Choosing operators to bound an observable: three Ti–H σ bonds of TiH₄

TiH₄, tetrahedral at the metal. Bond lengths in Å: Ti–H2, Ti–H4, Ti–H5 1.73. We keep 6 electrons in 6 localized RHF/def2-SVP orbitals, and freeze the other 20. Filled in the mean field: 1 = σ(Ti–H2), 2 = σ(Ti–H4), 3 = σ(Ti–H5). Empty: 4 = σ*(Ti–H2), 5 = σ*(Ti–H4), 6 = σ*(Ti–H5).

Let a_p and b_p remove an up and a down electron from orbital p, and E_pq = a_p†a_q + b_p†b_q. Then H = Σ h_pq E_pq + ½ Σ (pq|rs) (E_pq E_rs − δ_qr E_ps) is defined by these rounded integrals, with h_pq = h_qp and (pq|rs) = (qp|rs) = (rs|pq). Any others are set to zero. That can drop small repulsion integrals, apart from their mean field, which we add to h. With that and the rounding, this H is only a model of the active space. Energies are in millihartree.
h11 = −1953, h22 = −1953, h33 = −1953, h44 = −1748, h55 = −1748, h66 = −1748, h12 = −9, h13 = −9, h14 = −119, h15 = 49, h16 = 49, h23 = −9, h24 = 49, h25 = −119, h26 = 49, h34 = 49, h35 = 49, h36 = −119, h45 = 174, h46 = 174, h56 = 174
(11|11) = 534, (11|22) = 238, (11|33) = 238, (11|44) = 411, (11|55) = 304, (11|66) = 304, (22|22) = 534, (22|33) = 238, (22|44) = 304, (22|55) = 411, (22|66) = 304, (33|33) = 534, (33|44) = 304, (33|55) = 304, (33|66) = 411, (44|44) = 462, (44|55) = 386, (44|66) = 386, (55|55) = 462, (55|66) = 386, (66|66) = 462
(14|14) = 111, (25|25) = 111, (36|36) = 111, (45|45) = 21, (46|46) = 21, (56|56) = 21
(11|14) = −85, (11|15) = −19, (11|16) = −19, (11|24) = −15, (11|25) = 51, (11|34) = −15, (11|36) = 51, (11|45) = −17, (11|46) = −17, (11|56) = −20, (22|14) = 51, (22|15) = −15, (22|24) = −19, (22|25) = −85, (22|26) = −19, (22|35) = −15, (22|36) = 51, (22|45) = −17, (22|46) = −20, (22|56) = −17, (33|14) = 51, (33|16) = −15, (33|25) = 51, (33|26) = −15, (33|34) = −19, (33|35) = −19, (33|36) = −85, (33|45) = −20, (33|46) = −17, (33|56) = −17, (44|14) = 26, (44|15) = −29, (44|16) = −29, (44|24) = −21, (44|25) = 74, (44|26) = −20, (44|34) = −21, (44|35) = −20, (44|36) = 74, (44|45) = −42, (44|46) = −42, (44|56) = −39, (55|14) = 74, (55|15) = −21, (55|16) = −20, (55|24) = −29, (55|25) = 26, (55|26) = −29, (55|34) = −20, (55|35) = −21, (55|36) = 74, (55|45) = −42, (55|46) = −39, (55|56) = −42, (66|14) = 74, (66|15) = −20, (66|16) = −21, (66|24) = −20, (66|25) = 74, (66|26) = −21, (66|34) = −29, (66|35) = −29, (66|36) = 26, (66|45) = −39, (66|46) = −42, (66|56) = −42
(14|25) = 25, (14|36) = 25, (14|45) = −25, (14|46) = −25, (14|56) = −17, (25|36) = 25, (25|45) = −25, (25|46) = −17, (25|56) = −25, (36|45) = −17, (36|46) = −25, (36|56) = −25

E₀ is the lowest energy of this finite-basis H for 6 electrons with total spin 0. ⟨H⟩ is linear in the moments γ_pq = ⟨E_pq⟩ and Γ(pq|rs) = ⟨E_pq E_rs⟩ − δ_qr γ_ps, the spin-free one- and two-electron reduced density matrices (RDMs). As H is real, we can take the state to be real, with γ_pq = γ_qp and Γ(pq|rs) = Γ(rs|pq) = Γ(qp|sr). Minimizing ⟨H⟩ over all values of the moments that meet a chosen set of necessary conditions is a semidefinite program, and gives a lower bound (the variational 2-RDM method, or bootstrap).

Our operators are the excitations E_pq, the triplet excitations M_pq = √6 b_p†a_q, the singlet pairs S_pq = b_q a_p + b_p a_q, the triplet pairs T_pq = √6 a_q a_p, the hole pairs S† and T†, and c_p = √2 a_p and c†. The square roots only clear fractions. Averaging a state over all directions of its spin leaves γ and Γ unchanged, so we always do so, for trial states too. Then γ and Γ determine the averages of our operators' products. Normal ordering gives
⟨E_pq†E_rs⟩ = δ_pr γ_qs + Γ(qp|rs)
⟨M_pq†M_rs⟩ = 3δ_pr γ_qs − Γ(qp|rs) − 2Γ(qs|rp)
⟨S_pq†S_rs⟩ = Γ(pr|qs) + Γ(ps|qr)
For holes, add 2δ_pq w_rs + 2δ_rs w_pq − δ_ps w_rq − δ_rq w_ps to each Γ(pq|rs), where w = δ − γ.

The N-representability conditions that we impose are:
- Sum rules, two for the number of electrons and one for the total spin: Σ γ_pp = 6, Σ_r Γ(pq|rr) = 5γ_pq and Σ_r Γ(pr|rq) = −γ_pq.
- Box bounds: 0 ≤ γ_pp ≤ 2, 0 ≤ Γ(pp|qq) ≤ 4, and any other γ is within ±1 and Γ within ±2.
- ⟨A†A⟩ ≥ 0 for each single operator A above.
- The square O†O has ⟨O†O⟩ ≥ 0 for every real combination O of the operators in a chosen basis, so that their moment matrix ⟨A†B⟩ is positive semidefinite. It has a block for each type of operator, and the constant 1 counts as type E. Complete blocks give the P (S, T), Q (S†, T†) and G (E, M) conditions.

This H is small enough to diagonalize, so we do that first. To make a trial state, we take the main kets of the exact lowest state, and optimize and round their amplitudes. This trial state, which we don't normalize, gives an upper bound. In its kets, pq creates the singlet pair a_p†b_q† + a_q†b_p†, and pp creates a_p†b_p†.
ψ = 500|11 22 33⟩ − 68|11 22 66⟩ − 68|11 33 55⟩ − 67|22 33 44⟩ + 18|11 22 36⟩ + 18|11 25 33⟩ + 18|14 22 33⟩ − 11|11 25 36⟩ − 11|14 22 36⟩ − 11|14 25 33⟩ − 10|11 22 34⟩ − 10|11 22 35⟩ − 10|11 24 33⟩ − 10|11 26 33⟩ − 10|15 22 33⟩ − 10|16 22 33⟩ + 9|11 55 66⟩ + 9|22 44 66⟩ + 9|33 44 55⟩ + 6|11 22 46⟩ + 6|11 22 56⟩ + 6|11 33 45⟩ + 6|11 33 56⟩ + 6|22 33 45⟩ + 6|22 33 46⟩ + 2|11 24 36⟩ + 2|11 25 34⟩ + 2|14 22 35⟩ + 2|14 25 66⟩ + 2|14 26 33⟩ + 2|14 36 55⟩ + 2|15 22 36⟩ + 2|16 25 33⟩ + 2|25 36 44⟩ − |11 25 46⟩ − |11 36 45⟩ − |14 22 56⟩ − |14 33 56⟩ − |22 36 45⟩
Its energy is U ≈ −7311.555, and its correlation energy, counted from its first ket, is 52. The orbitals hold 1.96, 1.96, 1.96, 0.04, 0.04 and 0.04 electrons. By the gap we mean U minus the lower bound, and by a gain or loss a rise or fall of the lower bound. We also solve with complete blocks beforehand, and use that bound and E₀ to judge our progress and decide when to stop.

We want to bound X = γ44 in the lowest state with this number and spin. It is the number of electrons in orbital 4, and is 0.044 in ψ. That lowest state has ⟨H⟩ ≤ U, so we add that to the conditions, and find the least and the greatest X that they allow. We start from the 111 operators that come nearest to annihilating ψ, add 3 by a greedy search for the energy's bound, and drop 14 that add little to it. That gives this basis:
Block E: all but the constant, E11, E22, E33, E42, E43, E51, E53, E61 and E62
Block M: all but M11, M41, M42, M43, M44, M51, M52, M53, M61, M62 and M63
Block S: all but S11, S12, S13, S14, S22, S23, S25, S33 and S36
Block S†: all but S44†, S45†, S46†, S55†, S56† and S66†
Block T: all but T12, T13 and T23
Block T†: all but T12†, T13†, T23†, T45†, T46† and T56†

We first find the interval that complete blocks allow, so that we can stop if ours gets nearly as narrow. At each step we look for single operators or groups of up to three that would rule out the solution at either end, and shortlist them by cheap estimates that use ψ. We try each candidate by solving for both ends again, and keep the one that narrows the interval most per operator. Those that we show or work through are picked afterwards: the winner, the best for each end and for the energy, and a sample that favours the better ones. We give each with the lowest eigenvalue that its block would have at each end's solution, and with what it would gain for the energy's own lower bound. The ends are rounded outwards, and their rises and falls follow from the rounded ends. Choices are made before rounding, and ties or very near ties are broken arbitrarily. Gains, losses and computed bounds follow from the rounded gaps, so a very small gain or loss shows as zero. Moments, matrix entries, weights and other diagnostics are each rounded from unrounded values, so they can disagree in the last digits, or show as zero when small. Numbers are computed in floating point unless they are called proved. Proved bounds are also rounded outwards, and the proof rounds U up. By the minimizer we mean the optimal moments, taken near their analytic centre if they aren't unique.

Step 1. Now 0.000 ≤ X ≤ 0.964, and the gap is 84.7. We try 22 candidates, and show 8.
The solution with the greatest X has Γ(14|14) = −1.30 (−0.26 in ψ; coefficient 111 in ⟨H⟩, counting every term with this moment), γ11 = 1.06 (1.96 in ψ), Γ(11|44) = 0.62 (0.01 in ψ), γ44 = 0.96 and Γ(14|41) = 0.36. For O = M14 − M41,
⟨O†O⟩ = [3γ44 − 2Γ(11|44) − Γ(14|41)] + [3γ11 − 2Γ(11|44) − Γ(14|41)] + 6Γ(14|14) = 1.28 + 1.58 − 7.80 = −4.94, against 4.4 in ψ.
add | eigenvalue at the least X | at the greatest | rise of the least X | fall of the greatest | gain for the energy
1 | −0.051 | −0.73 | 0.000 | 0.160 | 3.6
M41 | 0 | −3.4 | 0.000 | 0.187 | 11.0
S11 | 0 | −2.4 | 0.000 | 0.212 | 11.7
S33 | −0.58 | −0.80 | 0.000 | 0.101 | 14.9
S44† | 0.0020 | −2.2 | 0.000 | 0.270 | 16.3
S55† | −0.53 | −0.89 | 0.000 | 0.118 | 16.5
S55†, S56†, S66† | −0.80 | −0.90 | 0.001 | 0.254 | 33.4
T56† | −0.039 | −0.11 | 0.000 | 0.006 | 0.3
We keep S44†, which puts a singlet pair into σ*(Ti–H2).

Step 2. Now 0.000 ≤ X ≤ 0.694, and the gap is 68.4. We try 23 candidates, and show 6.
The solution with the greatest X has Γ(16|44) = 0.22 (0.00 in ψ; coefficient −58 in ⟨H⟩) and Γ(15|44) = 0.22 (0.00 in ψ; coefficient −58 in ⟨H⟩). For A = S14, B = S45 and C = S46,
⟨A†A⟩ = Γ(11|44) + Γ(14|41) = 0.33
⟨A†B⟩ = Γ(14|45) + Γ(15|44) = 0.32, ⟨B†B⟩ = Γ(44|55) + Γ(45|54) = 0.17
⟨A†C⟩ = Γ(14|46) + Γ(16|44) = 0.32, ⟨B†C⟩ = Γ(44|56) + Γ(45|64) = 0.04, ⟨C†C⟩ = Γ(44|66) + Γ(46|64) = 0.17
So O = A − 0.8B − 0.8C has ⟨O†O⟩ = −0.43, against 0.011 in ψ.
add | at the least | at the greatest | rise | fall | energy
E11 | −0.055 | −0.87 | 0.000 | 0.153 | 10.1
E33 | −0.062 | −0.77 | 0.000 | 0.130 | 9.9
M63 | −0.81 | −1.1 | 0.000 | 0.061 | 11.7
S14 | 0 | −0.29 | 0.000 | 0.037 | 0.8
S55† | −0.53 | −0.77 | 0.000 | 0.093 | 14.2
S55†, S56†, S66† | −0.80 | −0.79 | 0.001 | 0.193 | 28.6
We keep E11, which counts the electrons in σ(Ti–H2).

Step 3. Now 0.000 ≤ X ≤ 0.541, and the gap is 58.3. We try 23 candidates, and show 10.
The solution with the least X has Γ(25|25) = −0.742 (−0.26 in ψ; coefficient 111 in ⟨H⟩), γ22 = 1.78, γ55 = 0.240, Γ(25|26) = 0.24, Γ(25|52) = 0.070, Γ(25|62) = 0.00 and Γ(26|62) = −0.13. For O = E25 + 0.4 E52 − 0.1 E62,
⟨O†O⟩ = [γ55 + Γ(25|52)] + 0.16[γ22 + Γ(25|52)] + 0.01[γ22 + Γ(26|62)] + 0.8Γ(25|25) − 0.2Γ(25|26) − 0.08Γ(25|62) = 0.3100 + 0.2960 + 0.0165 − 0.5936 − 0.0480 + 0.0000 = −0.0191, against 0.17 in ψ.
add | at the least | at the greatest | rise | fall | energy
E62 | −0.034 | −0.024 | 0.000 | 0.003 | 0.7
M11 | 0 | −0.22 | 0.000 | 0.014 | 0.7
M52 | −0.78 | −1.0 | 0.000 | 0.058 | 12.0
M63 | −0.78 | −1.0 | 0.000 | 0.058 | 12.0
S33 | −0.56 | −0.72 | 0.000 | 0.073 | 12.8
S55† | −0.54 | −0.59 | 0.000 | 0.155 | 22.2
T12† | −0.072 | −0.17 | 0.000 | 0.008 | 0.5
T12†, T13† | −0.078 | −0.27 | 0.000 | 0.019 | 0.9
T13† | −0.072 | −0.17 | 0.000 | 0.008 | 0.5
T56† | −0.027 | −0.00014 | 0.000 | 0.000 | 0.2
We keep S55†, which puts a singlet pair into σ*(Ti–H4).

Step 4. Now 0.000 ≤ X ≤ 0.386, and the gap is 36.1. We try 21 candidates, and show 7.
The solution with the greatest X has Γ(22|44) = 0.61 (0.08 in ψ) and Γ(44|55) = 0.15 (0.00 in ψ). For A = E55, B = E22, C = E44 and D = E11,
⟨A†A⟩ = γ55 + Γ(55|55) = 0.178
⟨A†B⟩ = Γ(22|55) = 0.044, ⟨B†B⟩ = γ22 + Γ(22|22) = 3.62
⟨A†C⟩ = Γ(44|55) = 0.154, ⟨B†C⟩ = Γ(22|44) = 0.608, ⟨C†C⟩ = γ44 + Γ(44|44) = 0.57
⟨A†D⟩ = Γ(11|55) = 0.171, ⟨B†D⟩ = Γ(11|22) = 3.121, ⟨C†D⟩ = Γ(11|44) = 0.171, ⟨D†D⟩ = γ11 + Γ(11|11) = 3.18
So O = A + 0.8B − 0.8C − 0.74D has ⟨O†O⟩ = −0.10, against 0.028 in ψ.
add | at the least | at the greatest | rise | fall | energy
E22 | −0.029 | −0.15 | 0.000 | 0.028 | 2.1
E33 | −0.032 | −0.21 | 0.000 | 0.044 | 5.0
M11 | 0 | −0.14 | 0.000 | 0.008 | 0.2
S22 | −0.073 | −0.14 | 0.000 | 0.008 | 1.1
S66† | −0.32 | −0.49 | 0.004 | 0.155 | 20.3
T12† | −0.024 | −0.14 | 0.000 | 0.008 | 0.6
T56† | −0.0047 | −0.0017 | 0.000 | 0.000 | 0.1
We keep S66†, which puts a singlet pair into σ*(Ti–H5).

Step 5. Now 0.004 ≤ X ≤ 0.231, and the gap is 15.84. We try 23 candidates, and show 7.
The solution with the least X has Γ(22|33) = 3.78 (3.82 in ψ) and Γ(33|33) = 1.932 (1.947 in ψ). For A = S33†, B = S23†, C = S66† and D = S56†,
⟨A†A⟩ = 4 − 4γ33 + 2Γ(33|33) = 0.099
⟨A†B⟩ = −2γ23 + 2Γ(23|33) = −0.0012, ⟨B†B⟩ = 2 − γ22 − γ33 + Γ(22|33) + Γ(23|32) = 0.003
⟨A†C⟩ = 2Γ(36|36) = −0.605, ⟨B†C⟩ = 2Γ(26|36) = 0.001, ⟨C†C⟩ = 4 − 4γ66 + 2Γ(66|66) = 3.79
⟨A†D⟩ = 2Γ(35|36) = 0.121, ⟨B†D⟩ = Γ(25|36) + Γ(26|35) = −0.115, ⟨C†D⟩ = −2γ56 + 2Γ(56|66) = 0.04, ⟨D†D⟩ = 2 − γ55 − γ66 + Γ(55|66) + Γ(56|65) = 1.94
So O = A − 0.9B + 0.16C − 0.1D has ⟨O†O⟩ = −0.020, against 0.011 in ψ.
add | at the least | at the greatest | rise | fall | energy
1 | −0.0026 | −0.043 | 0.000 | 0.024 | 2.04
E33 | −0.019 | −0.10 | 0.001 | 0.022 | 1.93
M41 | −0.016 | −0.094 | 0.001 | 0.003 | 0.10
M52 | −0.026 | −0.063 | 0.000 | 0.001 | 0.06
S22 | −0.058 | −0.12 | 0.001 | 0.010 | 0.89
S33 | −0.058 | −0.12 | 0.001 | 0.010 | 0.89
S56† | −0.022 | −0.0075 | 0.000 | 0.000 | 0.01
We keep the constant.

Step 6. Now 0.004 ≤ X ≤ 0.207, and the gap is 13.80. We try 24 candidates, and show 5.
The solution with the greatest X has γ55 = 0.0812 (0.04 in ψ), Γ(55|66) = 0.067 (0.00 in ψ), Γ(22|22) = 1.894 (1.95 in ψ), γ22 = 1.9134, γ66 = 0.081, Γ(22|55) = 0.029, Γ(22|66) = 0.123, Γ(55|55) = 0.021 and Γ(66|66) = 0.02. For O = E55 + 0.6 E22 − 0.4 E66 − 1.2,
⟨O†O⟩ = [γ55 + Γ(55|55)] + 0.36[γ22 + Γ(22|22)] + 0.16[γ66 + Γ(66|66)] + 1.44 + 1.2Γ(22|55) − 0.8Γ(55|66) − 2.4γ55 − 0.48Γ(22|66) − 1.44γ22 + 0.96γ66 = 2.929 (diagonal) − 2.950 (cross terms) = −0.021, against 0.027 in ψ.
add | at the least | at the greatest | rise | fall | energy
E22 | −0.020 | −0.027 | 0.002 | 0.014 | 1.73
E33 | −0.020 | −0.027 | 0.002 | 0.014 | 1.73
M44 | −0.00028 | −0.072 | 0.000 | 0.003 | 0.50
S25 | −0.0091 | −0.025 | 0.000 | 0.002 | 0.12
T12 | −0.0010 | −0.019 | 0.000 | 0.001 | 0.02
We keep E22, which counts the electrons in σ(Ti–H4).

Step 7. Now 0.006 ≤ X ≤ 0.193, and the gap is 12.07. We try 26 candidates, and show 9.
The solution with the greatest X has Γ(36|36) = −0.321 (−0.26 in ψ; coefficient 111 in ⟨H⟩), Γ(33|33) = 1.90 and Γ(66|66) = 0.036. For O = S66 + 0.2 S33,
⟨O†O⟩ = 2Γ(66|66) + 0.08Γ(33|33) + 0.8Γ(36|36) = 0.072 + 0.152 − 0.257 = −0.033, against 0.017 in ψ.
add | at the least | at the greatest | rise | fall | energy
M52 | −0.037 | −0.060 | 0.000 | 0.006 | 0.56
M52, M63 | −0.065 | −0.10 | 0.001 | 0.012 | 1.23
M53 | −0.013 | −0.0074 | 0.000 | 0.000 | 0.09
S11 | −0.015 | −0.074 | 0.001 | 0.002 | 0.74
S11, S22, S33 | −0.044 | −0.12 | 0.002 | 0.010 | 1.30
S22 | −0.023 | −0.058 | 0.000 | 0.004 | 0.31
S22, S33 | −0.044 | −0.074 | 0.000 | 0.008 | 0.62
S33 | −0.023 | −0.058 | 0.000 | 0.004 | 0.31
S56† | −0.025 | −0.011 | 0.000 | 0.000 | 0.00
We keep M52 and M63.

Step 8. Now 0.007 ≤ X ≤ 0.181, and the gap is 10.84. We try 29 candidates, and show 9.
The solution with the greatest X has Γ(14|14) = −0.48 (−0.26 in ψ; coefficient 111 in ⟨H⟩). For A = M14, B = M15, C = M16 and D = M41,
⟨A†A⟩ = 3γ44 − 2Γ(11|44) − Γ(14|41) = 0.412
⟨A†B⟩ = 3γ45 − 2Γ(11|45) − Γ(14|51) = −0.014, ⟨B†B⟩ = 3γ55 − 2Γ(11|55) − Γ(15|51) = 0.07
⟨A†C⟩ = 3γ46 − 2Γ(11|46) − Γ(14|61) = −0.014, ⟨B†C⟩ = 3γ56 − 2Γ(11|56) − Γ(15|61) = 0.003, ⟨C†C⟩ = 3γ66 − 2Γ(11|66) − Γ(16|61) = 0.07
⟨A†D⟩ = −3Γ(14|14) = 1.435, ⟨B†D⟩ = −3Γ(14|15) = −0.25, ⟨C†D⟩ = −3Γ(14|16) = −0.25, ⟨D†D⟩ = 3γ11 − 2Γ(11|44) − Γ(14|41) = 5.34
So O = A − 0.6B − 0.6C − 0.3D has ⟨O†O⟩ = −0.062, against 0.14 in ψ.
add | at the least | at the greatest | rise | fall | energy
E33, E53, E62 | −0.0074 | −0.012 | 0.001 | 0.003 | 0.62
M41 | −0.019 | −0.10 | 0.001 | 0.003 | 0.55
E51, E61 | −0.0017 | −0.018 | 0.000 | 0.008 | 0.50
M42 | −0.0014 | −0.018 | 0.000 | 0.001 | 0.10
S11 | −0.016 | −0.064 | 0.001 | 0.002 | 0.66
S22 | −0.014 | −0.028 | 0.000 | 0.001 | 0.10
T12 | −0.0027 | −0.014 | 0.000 | 0.001 | 0.14
T13†, T23†, T45† | −0.0043 | −0.018 | 0.000 | 0.001 | 0.12
T56† | −0.019 | 0 | 0.000 | 0.000 | 0.07
We keep M41, which moves an electron from σ(Ti–H2) to σ*(Ti–H2) and flips its spin.

Step 9. Now 0.008 ≤ X ≤ 0.178, and the gap is 10.29. We try 27 candidates, and show 8.
The solution with the greatest X has Γ(25|25) = −0.308 (−0.26 in ψ; coefficient 111 in ⟨H⟩), Γ(45|65) = 0.0092 (0.000 in ψ; coefficient 0 in ⟨H⟩), Γ(22|22) = 1.90, Γ(24|26) = 0, Γ(44|66) = 0.059, Γ(46|64) = −0.032 and Γ(55|55) = 0.0493. For O = S55 − 0.5 S46 + 0.16 S22,
⟨O†O⟩ = 2Γ(55|55) + 0.25[Γ(44|66) + Γ(46|64)] + 0.0512Γ(22|22) − 2Γ(45|65) + 0.64Γ(25|25) − 0.32Γ(24|26) = 0.0986 + 0.0068 + 0.0973 − 0.0184 − 0.1971 + 0.0000 = −0.0128, against 0.0039 in ψ.
add | at the least | at the greatest | rise | fall | energy
E33, E53, E62 | −0.0078 | −0.012 | 0.001 | 0.004 | 0.59
M11 | −0.0030 | −0.024 | 0.000 | 0.003 | 0.44
E62 | −0.0022 | −0.0066 | 0.001 | 0.002 | 0.27
M44 | −0.0021 | −0.034 | 0.000 | 0.003 | 0.44
S11, S33 | −0.018 | −0.044 | 0.000 | 0.002 | 0.23
S22 | −0.017 | −0.026 | 0.000 | 0.001 | 0.10
S25 | −0.0040 | −0.011 | 0.000 | 0.001 | 0.03
T45†, T46† | −0.00088 | −0.018 | 0.000 | 0.002 | 0.20
We keep M11, which flips the spin in σ(Ti–H2).

Step 10. Now 0.008 ≤ X ≤ 0.175, and the gap is 9.85. We try 29 candidates, and show 9.
The solution with the greatest X has Γ(25|25) = −0.307 (−0.26 in ψ; coefficient 111 in ⟨H⟩), Γ(45|65) = 0.0100 (0.000 in ψ; coefficient 0 in ⟨H⟩), Γ(22|22) = 1.90, Γ(24|26) = 0, Γ(44|66) = 0.054, Γ(46|64) = −0.026 and Γ(55|55) = 0.0481. For O = S55 − 0.5 S46 + 0.16 S22,
⟨O†O⟩ = 2Γ(55|55) + 0.25[Γ(44|66) + Γ(46|64)] + 0.0512Γ(22|22) − 2Γ(45|65) + 0.64Γ(25|25) − 0.32Γ(24|26) = 0.0962 + 0.0070 + 0.0973 − 0.0200 − 0.1965 + 0.0000 = −0.0160, against 0.0039 in ψ.
add | at the least | at the greatest | rise | fall | energy
E33, E53 | −0.0048 | −0.0074 | 0.001 | 0.002 | 0.27
E51 | −0.0016 | −0.014 | 0.000 | 0.004 | 0.27
E42 | −0.0012 | −0.011 | 0.000 | 0.004 | 0.27
E53 | −0.0023 | −0.0073 | 0.001 | 0.002 | 0.27
M53 | −0.010 | −0.0054 | 0.000 | 0.000 | 0.08
S22 | −0.017 | −0.025 | 0.000 | 0.001 | 0.12
T12 | −0.0021 | −0.013 | 0.000 | 0.001 | 0.10
T45† | −0.00049 | −0.010 | 0.000 | 0.001 | 0.08
T46† | −0.00049 | −0.010 | 0.000 | 0.001 | 0.08
We keep E51, which moves an electron from σ(Ti–H2) to σ*(Ti–H4).

Step 11. Now 0.008 ≤ X ≤ 0.171, and the gap is 9.58. We try 28 candidates, and show 8.
The solution with the greatest X has Γ(14|14) = −0.46 (−0.26 in ψ; coefficient 111 in ⟨H⟩), Γ(15|16) = 0.11 (0.00 in ψ; coefficient 0 in ⟨H⟩), Γ(11|11) = 1.80, Γ(44|44) = 0.121, Γ(45|46) = 0.011, Γ(55|66) = 0.04 and Γ(56|65) = −0.03. For O = S44 − S56 + 0.3 S11,
⟨O†O⟩ = 2Γ(44|44) + [Γ(55|66) + Γ(56|65)] + 0.18Γ(11|11) − 4Γ(45|46) + 1.2Γ(14|14) − 1.2Γ(15|16) = 0.242 + 0.010 + 0.324 − 0.044 − 0.552 − 0.132 = −0.152, against 0.11 in ψ.
add | at the least | at the greatest | rise | fall | energy
E42 | −0.0015 | −0.013 | 0.000 | 0.004 | 0.30
E43 | −0.0011 | −0.0085 | 0.000 | 0.004 | 0.27
E61 | −0.0016 | −0.0093 | 0.000 | 0.003 | 0.22
E62 | −0.0024 | −0.0053 | 0.001 | 0.001 | 0.27
M62 | −0.011 | −0.0058 | 0.001 | 0.000 | 0.08
S11 | −0.0065 | −0.078 | 0.000 | 0.002 | 0.23
S36 | −0.0040 | −0.010 | 0.000 | 0.001 | 0.03
T23†, T45† | −0.00051 | −0.011 | 0.000 | 0.001 | 0.07
We keep E42, which moves an electron from σ(Ti–H4) to σ*(Ti–H2).

Step 12. Now 0.008 ≤ X ≤ 0.167, and the gap is 9.28. We try 26 candidates, and show 12.
The solution with the greatest X has Γ(24|26) = 0.066 (0.00 in ψ; coefficient 0 in ⟨H⟩), Γ(45|65) = 0.011 (0.000 in ψ; coefficient 0 in ⟨H⟩), Γ(25|25) = −0.301 (−0.26 in ψ; coefficient 111 in ⟨H⟩), Γ(22|22) = 1.91, Γ(44|66) = 0.056, Γ(46|64) = −0.027 and Γ(55|55) = 0.050. For O = S55 − 0.8 S46 + 0.2 S22,
⟨O†O⟩ = 2Γ(55|55) + 0.64[Γ(44|66) + Γ(46|64)] + 0.08Γ(22|22) − 3.2Γ(45|65) + 0.8Γ(25|25) − 0.64Γ(24|26) = 0.100 + 0.019 + 0.153 − 0.035 − 0.241 − 0.042 = −0.046, against 0.019 in ψ.
add | at the least | at the greatest | rise | fall | energy
E33, E43, E61 | −0.0017 | −0.013 | 0.001 | 0.007 | 0.47
E33, E53 | −0.0046 | −0.0035 | 0.001 | 0.001 | 0.22
E33, E62 | −0.0059 | −0.0028 | 0.001 | 0.001 | 0.22
E53 | −0.0022 | −0.0034 | 0.001 | 0.001 | 0.22
E61 | −0.0015 | −0.0079 | 0.001 | 0.004 | 0.22
E62 | −0.0039 | −0.0027 | 0.001 | 0.001 | 0.22
M61 | −0.0011 | −0.030 | 0.001 | 0.001 | 0.07
M62 | −0.015 | −0.0060 | 0.001 | 0.001 | 0.07
S14 | −0.00072 | −0.011 | 0.000 | 0.001 | 0.04
S22 | −0.028 | −0.039 | 0.001 | 0.002 | 0.25
S25 | −0.0052 | −0.010 | 0.001 | 0.001 | 0.04
T46† | −0.00047 | −0.0075 | 0.000 | 0.001 | 0.05
We keep E61, which moves an electron from σ(Ti–H2) to σ*(Ti–H5).

Step 13. Now 0.009 ≤ X ≤ 0.163, and the gap is 9.06. We try 26 candidates, and show 8.
The solution with the greatest X has Γ(15|44) = 0.019 (0.000 in ψ; coefficient −58 in ⟨H⟩) and Γ(45|54) = −0.030 (−0.001 in ψ; coefficient 21 in ⟨H⟩). For A = S45, B = S14 and C = S46,
⟨A†A⟩ = Γ(44|55) + Γ(45|54) = 0.023
⟨A†B⟩ = Γ(14|45) + Γ(15|44) = 0.0310, ⟨B†B⟩ = Γ(11|44) + Γ(14|41) = 0.063
⟨A†C⟩ = Γ(44|56) + Γ(45|64) = 0.0003, ⟨B†C⟩ = Γ(14|46) + Γ(16|44) = 0.0306, ⟨C†C⟩ = Γ(44|66) + Γ(46|64) = 0.027
So O = A − 0.9B + 0.9C has ⟨O†O⟩ = −0.0089, against 0.0093 in ψ.
add | at the least | at the greatest | rise | fall | energy
E43 | −0.0011 | −0.0060 | 0.000 | 0.003 | 0.25
E53 | −0.0023 | −0.0031 | 0.000 | 0.000 | 0.24
S11 | −0.0077 | −0.066 | 0.000 | 0.002 | 0.26
S14 | −0.00062 | −0.014 | 0.000 | 0.000 | 0.06
S22 | −0.029 | −0.036 | 0.000 | 0.001 | 0.25
T12, T23 | −0.018 | −0.0021 | 0.000 | 0.000 | 0.10
T13 | −0.0018 | −0.0015 | 0.000 | 0.000 | 0.04
T12†, T13† | −0.00043 | −0.0051 | 0.000 | 0.000 | 0.02
We keep E43, which moves an electron from σ(Ti–H5) to σ*(Ti–H2).

Step 14. Now 0.009 ≤ X ≤ 0.160, and the gap is 8.81. We try 27 candidates, and show 7.
The solution with the greatest X has Γ(14|14) = −0.452 (−0.26 in ψ; coefficient 111 in ⟨H⟩), Γ(15|16) = 0.081 (0.00 in ψ; coefficient 0 in ⟨H⟩), Γ(11|11) = 1.81, Γ(44|44) = 0.120, Γ(45|46) = 0.013, Γ(55|66) = 0.05 and Γ(56|65) = −0.03. For O = S44 − S56 + 0.3 S11,
⟨O†O⟩ = 2Γ(44|44) + [Γ(55|66) + Γ(56|65)] + 0.18Γ(11|11) − 4Γ(45|46) + 1.2Γ(14|14) − 1.2Γ(15|16) = 0.240 + 0.020 + 0.326 − 0.052 − 0.542 − 0.097 = −0.105, against 0.11 in ψ.
add | at the least | at the greatest | rise | fall | energy
E33, E62 | −0.0055 | −0.0018 | 0.000 | 0.001 | 0.20
E53, E62 | −0.0048 | −0.0028 | 0.001 | 0.001 | 0.42
E62 | −0.0036 | −0.0017 | 0.000 | 0.001 | 0.20
M62 | −0.013 | −0.0042 | 0.000 | 0.000 | 0.07
S11 | −0.0085 | −0.067 | 0.000 | 0.003 | 0.26
T23 | −0.017 | 0 | 0.000 | 0.000 | 0.03
T56† | −0.016 | 0 | 0.000 | 0.000 | 0.04
We keep S11, which takes a singlet pair from σ(Ti–H2).

Step 15. Now 0.0092 ≤ X ≤ 0.1570, and the gap is 8.55. We try 25 candidates, and show 10.
The solution with the greatest X has Γ(24|26) = 0.063 (0.00 in ψ; coefficient 0 in ⟨H⟩), Γ(25|25) = −0.305 (−0.26 in ψ; coefficient 111 in ⟨H⟩), Γ(45|65) = 0.009 (0.000 in ψ; coefficient 0 in ⟨H⟩), Γ(22|22) = 1.91, Γ(44|66) = 0.054, Γ(46|64) = −0.029 and Γ(55|55) = 0.052. For O = S55 − 0.9 S46 + 0.2 S22,
⟨O†O⟩ = 2Γ(55|55) + 0.81[Γ(44|66) + Γ(46|64)] + 0.08Γ(22|22) − 3.6Γ(45|65) + 0.8Γ(25|25) − 0.72Γ(24|26) = 0.104 + 0.020 + 0.153 − 0.032 − 0.244 − 0.045 = −0.044, against 0.020 in ψ.
add | at the least | at the greatest | rise | fall | energy
E33, E53, E62 | −0.010 | −0.0024 | 0.0013 | 0.0013 | 0.43
E53 | −0.0035 | −0.0016 | 0.0006 | 0.0006 | 0.21
M43 | −0.0045 | −0.0093 | 0.0001 | 0.0006 | 0.15
M61 | −0.0010 | −0.0060 | 0.0000 | 0.0005 | 0.05
M62 | −0.014 | −0.0043 | 0.0002 | 0.0002 | 0.09
S22 | −0.027 | −0.034 | 0.0002 | 0.0013 | 0.19
S33 | −0.027 | −0.034 | 0.0002 | 0.0013 | 0.19
T23 | −0.017 | 0 | 0.0005 | 0.0000 | 0.06
T12†, T13† | −0.00034 | −0.0045 | 0.0000 | 0.0004 | 0.02
T12†, T23†, T45† | −0.00055 | −0.0058 | 0.0000 | 0.0004 | 0.04
We keep S22, which takes a singlet pair from σ(Ti–H4).

We have added 16 operators. We stop here to keep the program small. A greedy search for the energy's bound, in which we allow larger groups, would have added the constant, E11, E22, E42, E43, E51, E53, E61, E62, M52, M63, S11, S14, S44†, S55† and S66† instead.
basis | least X | greatest X | energy's gap
chosen for X | 0.009 | 0.156 | 8.36
chosen for the energy | 0.010 | 0.158 | 8.25
complete | 0.011 | 0.147 | 7.20

For a proof, we bound H + fX from below with our basis, where 1/|f| is about the multiplier of the energy condition at each end. The certificates, rounded to rational numbers and verified in exact arithmetic, prove that in every state with this number and spin:
⟨H⟩ + 640X ≥ −7305.53, so ⟨H⟩ ≤ −7311.55 gives X ≥ 0.009.
⟨H⟩ − 140X ≥ −7333.36, so ⟨H⟩ ≤ −7311.55 gives X ≤ 0.156.
So we have proved 0.009 ≤ X ≤ 0.156 in the lowest state of this H with this number and spin. The exact state from our earlier diagonalization has X ≈ 0.046.